Lower bounds from smaller clusters, for charges (+3, +3, −2, −2) of masses (1, 1, 1, 1) in a plane

Four point charges move in a continuous plane, with H = Σ pᵢ²/2mᵢ + Σᵢ<ⱼ qᵢqⱼ/rᵢⱼ and ħ = 1. Particles 1 to 4 have charges +3, +3, −2, −2 and masses 1, 1, 1, 1. E is the bottom of the spectrum, at zero total momentum, with identical particles symmetric in space. Labels such as 13 name groups of particles. Bound E by splitting H.

Bounds are rounded outwards (lower ones down, upper ones up). Gaps, and percentages of them, come from the printed numbers.

If H is split into pieces, E is at least the sum of their ground energies. An attraction −g/r with kinetic energy νk²/2, where the momentum k is conjugate to the separation, has the ground energy −2g²/ν. An isolated pair has ν = 1/mᵢ + 1/mⱼ:
attracting pairs | g | ν | energy alone
13, 14, 23, 24 | 6 | 2 | −36

Drop the repulsions (12, 34) and divide each particle's kinetic energy equally among its attractions. Rounded down, the pairs get ν₁₃ = ν₁₄ = ν₂₃ = ν₂₄ = 1, so E ≥ −2[4 × 36/1] = −288.00. Tuning the shares was found to gain under 1%.

At zero total momentum p₁ can be eliminated, and any combination Σcₙpₙ with cⱼ − cᵢ = 1 (and c₁ = 0) is conjugate to the separation of i and j. A semidefinite program picks
k₁₃ = 0.586p₂ + p₃ + 0.414p₄, ν₁₃ = 1.456
k₁₄ = 0.586p₂ + 0.414p₃ + p₄, ν₁₄ = 1.456
k₂₃ = −0.586p₂ + 0.414p₃ − 0.172p₄, ν₂₃ = 1.456
k₂₄ = −0.586p₂ − 0.172p₃ + 0.414p₄, ν₂₄ = 1.456
To three decimals, Σνk² is 2p₂² + 1.998p₃² + 1.998p₄² + 2p₂·p₃ + 2p₂·p₄ + 1.996p₃·p₄, and twice the kinetic energy is 2p₂² + 2p₃² + 2p₄² + 2p₂·p₃ + 2p₂·p₄ + 2p₃·p₄. Unrounded, the latter minus the former is positive semidefinite. So E ≥ −2[4 × 36/1.456] ≥ −197.81.

A triple can also keep part of a repulsion. Each takes a positive part of the kinetic form, which fixes its three ν (rounded here, with their shares of the isolated values; the rest of each is spent in triples that lack that pair). Its energy is at least inf (hφ)/φ for its Hamiltonian h and any φ > 0 (Barta). Here log φ is a polynomial of 255 terms in compactified distances, and Bernstein expansions verify the infimum. With optimized shares:
134 (and likewise 234): potential −2.04/r₁₃ − 2.04/r₁₄ + 2/r₃₄, with ν₁₃ = 0.6905 (35%), ν₁₄ = 0.6905 (35%), ν₃₄ = 0.0963 (4.8%). Its pair 13 alone would have −12.05, and the triple is above −15.119.
123 (and likewise 124): potential −3.96/r₁₃ − 3.96/r₂₃ + 4.5/r₁₂, with ν₁₃ = 1.195 (60%), ν₂₃ = 1.195 (60%), ν₁₂ = 0.315 (16%). Its pair 13 alone would have −26.25, and the triple is above −29.257.
So E ≥ −2 × 15.119 − 2 × 29.257 ≥ −88.76.

From above, 200 correlated Gaussians give E ≤ −75.39, in ball arithmetic. Relative to that energy:
pieces | E ≥ | gap | seconds
pairs, equal shares | −288.00 | 282% | –
pairs, mixed momenta | −197.81 | 162% | 0.01
triples | −88.76 | 18% | 120
Thus −88.76 ≤ E ≤ −75.39, from the row for triples. Triples close 89% of the gap that pairs leave.

The rest is uncertified. The triples' own trial energies add up to −87.90, so up to about 6.4% of their gap comes from bounding them, and the rest from the splitting. With the repulsions dropped, the best triples would give about −190. In the Gaussian state the repulsion is 37.8 (12) and 21.0 (34), or 48% of the pairs' gap of 122.42. Each triple's mean in that state exceeds its bound. The last column is the loss, relative to |E|, of the best splitting without that triple and its copies.
triple | mean | excess, over all copies | loss without it
134 (×2) | −11.725 | 6.788 | 31%
123 (×2) | −25.973 | 6.568 | 80%

The relaxations' optimal ⟨1/r⟩, beside the Gaussian state's:
pairs | coupling | pairs' optimum | triples' optimum | Gaussians
12 | +9 | dropped | 3.9 | 4.20
13, 14, 23, 24 | −6 | 16.5 | 9.5 | 8.73
34 | +4 | dropped | 4.4 | 5.25